A Delsarte–Yudin test of a cyclic code of length 12 and dimension 7 over GF(2) as a ground state of 1/r⁴ on S¹¹

N = 128 classical particles lie on the unit sphere in ℝ¹², and r is the chord between two. The energy E sums 1/r⁴ over all 8128 pairs, and E₀ is its minimum. The candidate is the sequences of length 12 over GF(2) that obey the linear recurrence with characteristic polynomial z⁷ + z⁵ + z⁴ + z³ + z² + 1, with each symbol replaced by ±1 and the whole vector normalized.

Bounds are rounded outwards (lower ones down, upper ones up). Unlike other decimals, differences from a bound (also as percentages) use its printed value, and shares of the slack are rounded so that they add up.

Words that differ in w places have the inner product 1 − (1/6)w. The code is linear, and listing it gives each word's partners as 39 at w = 4, 48 at w = 6, 39 at w = 8, 1 at w = 12.

With t = x·y = 1 − r²/2, a pair has f(t) = 1/(2 − 2t)². The zonal polynomials of S¹¹ are P₁ = t, P₂ = (12t² − 1)/11, P₃ = (14t³ − 3t)/11, P₄ = (224t⁴ − 84t² + 3)/143, P₅ = (288t⁵ − 160t³ + 15t)/143, … Decimals are calculated from unrounded values, and then rounded.
t | partners n | f | P₂ | P₃ | P₄ | P₅
−1 | 1 | 1/16 | 1 | −1 | 1 | −1
−1/3 | 39 | 9/64 | 1/33 | 13/297 | −289/11583 | −7/3861
0 | 48 | 1/4 | −1/11 | 0 | 3/143 | 0
1/3 | 39 | 9/16 | 1/33 | −13/297 | −289/11583 | 7/3861
So E/N = ½ Σ n f = 2527/128. The candidate's structure factors S_k = 1 + Σ n P_k are S₁ = 0, S₂ = 0, S₃ = 0, S₄ = 4096/3861, S₅ = 0, so it's a 3-design. Any configuration's S_k are sums of squares, and for h = Σ c_k P_k,
2E/N = 128c₀ − h(1) + Σ n (f − h) + Σ_(k≥1) c_k S_k.
A bound needs h ≤ f and c₁, c₂, … ≥ 0.

Interpolating f at its own −1, −1/3, −1/3, 0, 0, 1/3, 1/3 gives Newton coefficients 1/16, 15/128, 9/64, 27/128, 9/32, 297/512, 567/512, and h = 0.344059 + (96899/114688) P₁ + (264517/196608) P₂ + (1485/896) P₃ + (680823/458752) P₄ + (16731/16384) P₅ + (27027/65536) P₆. It proves E₀/N ≥ 18.465, and misses the candidate by (c₄S₄ + c₆S₆)/2 ≈ 1.28.

In an ideal 4-design, the 127 partners would have Σt = −1, Σt² = 29/3, Σt³ = −1, Σt⁴ = 9/7. Radau quadrature puts them at −1 and the roots of 182t² + 7t − 13, that is at −1, −0.2872, 0.2487, with weights 0.63, 59.35, 67.02. Let h touch f nearby. The divided differences of f at −1, −1/4, −1/4, 1/4, 1/4 are
order 0: 1/16, 4/25, 4/25, 4/9, 4/9
order 1: 13/100, 32/125, 128/225, 32/27
order 2: 21/125, 704/1125, 832/675
order 3: 412/1125, 4096/3375
order 4: 2288/3375
Newton's products expand as
t + 1 = 1 + P₁
(t + 1)(t + 1/4) = 1/3 + (5/4) P₁ + (11/12) P₂
(t + 1)(t + 1/4)² = 3/16 + (87/112) P₁ + (11/8) P₂ + (11/14) P₃
(t + 1)(t + 1/4)²(t − 1/4) = 1/56 + (85/448) P₁ + (33/64) P₂ + (55/56) P₃ + (143/224) P₄
So h = 24893/75600 + (17792/23625) P₁ + (1133/1125) P₂ + (22528/23625) P₃ + (20449/47250) P₄. The slack f − h = (16/3375)(t + 1)(t + 1/4)²(t − 1/4)²(173 − 143t)/(1 − t)² is nonnegative on [−1, 1). Hence E₀/N ≥ (128c₀ − h(1))/2 = (128 × 24893/75600 − 4171/1200)/2, and
19.335 ≤ E₀/N ≤ 19.743.

These bounds differ by 0.408, which is 14% of the 2.94 saved over random positions. Of the slack, 4.4% comes from t = −1/3, 18.9% from t = 0, 20.2% from t = 1/3 and 56.5% from S₄. The candidate is not a ground state: numerical descent reaches a verified E/N ≤ 19.494, which is below the candidate's E/N by 0.248, or 61% of the gap. So 19.335 ≤ E₀/N ≤ 19.494.

Lower degrees give 15.6 (degree 1, contacts at −0.008), 17.2 (degree 2, contacts at −1, 0.069) and 19.20 (degree 3, contacts at −0.326, 0.231).